How much charge puts BHe⁶⁺'s 1sσ level at −18?

An electron in ℝ³ has H = −½Δ − λ(5/r_A + 2/r_B) in atomic units, with A and B fixed 0.25 apart. 1sσ is the lowest level with axial angular momentum 0. We enclose the coupling λ at which its energy is −18.

Bounds are rounded outwards (lower ones down, upper ones up), and the denominator ⟨P·WP⟩ is rounded down. Gaps come from the printed bounds.

Put ξ = (r_A+r_B)/0.25, η = (r_B−r_A)/0.25 and ψ = e^(−0.75ξ)P(ξ,η). Times 2r_Ar_B, the equation becomes LP = λWP, with W = 1.75ξ + 0.75η ≥ 1 and
LP = −(ξ²−1)(P_ξξ − 1.5P_ξ) − 2ξ(P_ξ − 0.75P) − (1−η²)(P_ηη − 0.5625P) + 2ηP_η.
L is symmetric for the weight e^(−1.5ξ), under which ξ and η are independent, with ⟨ξ⟩ = 5/3, ⟨ξ²⟩ = 29/9, ⟨ξ³⟩ = 67/9, ⟨ξ⁴⟩ = 563/27, ⟨η²⟩ = 1/3, ⟨η⁴⟩ = 1/5, ⟨η⁶⟩ = 1/7 and ⟨η⁸⟩ = 1/9.

λ is the lowest eigenvalue of this problem, and Temple's bound needs a floor ρ under the second. The values of 1/λ are the eigenvalues of the attraction relative to −½Δ + 18. For one charge Z they are (1/6)Z times 1 (once), 1/2, 1/3, …, from hydrogen's levels at m = 0. By Weyl's inequality, the sum's second is at most A's second plus B's first. So 1/λ₂ ≤ (5/6)(1/2) + (1/3)(1), and ρ = 4/3 will do. Adding the two top ones already gives λ ≥ 6/7.

L acts as
L(1) = 0.5625 + 1.5ξ − 0.5625η²,
L(η) = 2.5625η + 1.5ξη − 0.5625η³,
L(η²) = −2 + 6.5625η² + 1.5ξη² − 0.5625η⁴,
L(ξ) = −1.5 − 1.4375ξ + 3ξ² − 0.5625ξη²,
so P = 23 + ξ + 9η + 3η² has LP = 5.4375 + 33.0625ξ + 23.0625η + 3ξ² + 13.5ξη + 6.75η² + 3.9375ξη² − 5.0625η³ − 1.6875η⁴ and WP = 40.25ξ + 17.25η + 1.75ξ² + 16.5ξη + 6.75η² + 5.25ξη² + 2.25η³.
Then ⟨P·LP⟩/⟨P·WP⟩ ≈ 2059.487/2163.877, the mean, is between 0.95175 and 0.95176, so λ ≤ 0.95176. The residual f = LP − 0.95WP is
5.4375 − 5.175ξ + 6.675η + 1.3375ξ² − 2.175ξη + 0.3375η² − 1.05ξη² − 7.2η³ − 1.6875η⁴.
Averaged over η, f² is about 30.330 − 60.806ξ + 46.144ξ² − 14.779ξ³ + 1.7889ξ⁴, and its exact coefficients give ⟨f²⟩ ≤ 4.96. The variance is at most ⟨f²/W⟩/⟨P·WP⟩, and W ≥ 1 puts that under 4.96/(1×2163.877) ≤ 0.00230. Temple's bound, mean − variance/(ρ − mean), is λ ≥ 0.95175 − 0.00230/(4/3 − 0.95176) ≥ 0.9457.

Goerisch's device recovers what W ≥ 1 wastes: for any polynomial w, ⟨f²/W⟩ ≤ 2⟨fw⟩ − ⟨Ww²⟩ + ⟨(f−Ww)²⟩/1. From 4.96 at w = 0, the best w of degrees (0,1) in ξ and η gives 3.66 (λ ≥ 0.94731), (1,2) gives 2.32 (λ ≥ 0.94894), (1,4) gives 1.75 (λ ≥ 0.94963), (2,6) gives 1.30 (λ ≥ 0.95017) and (4,8) gives 1.16 (λ ≥ 0.95034).

At w = 0, dropping any term but the 23 from 23 + ξ + 9η + 3η² leaves [0.795, 0.983] without 9η, [0.902, 0.955] without 3η² and [0.940, 0.953] without ξ.

Lehmann's method maximizes Temple's bound over all P of given degrees in ξ and η, still with ρ = 4/3. The small w has the same degrees as P, and the large w, which the gap refers to, one more in ξ and two more in η. Each row raises whichever degree turns out to help more.
degrees | λ ≥ (small w) | λ ≥ (large w) | λ ≤ | gap/λ | time
(0,0) | 0.773 | 0.893 | 0.986 | 9.8% | 2 ms
(0,1) | 0.902 | 0.932 | 0.956 | 2.5% | 3 ms
(0,2) | 0.9420 | 0.9478 | 0.9523 | 0.47% | 4 ms
(1,2) | 0.9490 | 0.9503 | 0.9515 | 0.13% | 10 ms
(1,3) | 0.95041 | 0.95094 | 0.95141 | 0.049% | 20 ms
(2,3) | 0.951158 | 0.951268 | 0.951369 | 0.011% | 40 ms
(3,3) | 0.951288 | 0.951328 | 0.951365 | 0.0039% | 60 ms
(3,4) | 0.951325 | 0.951344 | 0.951364 | 0.0021% | 90 ms
(4,4) | 0.9513528 | 0.9513575 | 0.9513628 | 0.00056% | 0.3 s

By scaling, charges 5 and 2 at the distance 0.25λ have the energy (−18)/λ². By the virial theorem, distance times energy falls as they part, so BHe⁶⁺ at 0.25 has 1sσ below (−18)/0.951363 ≤ −18.92.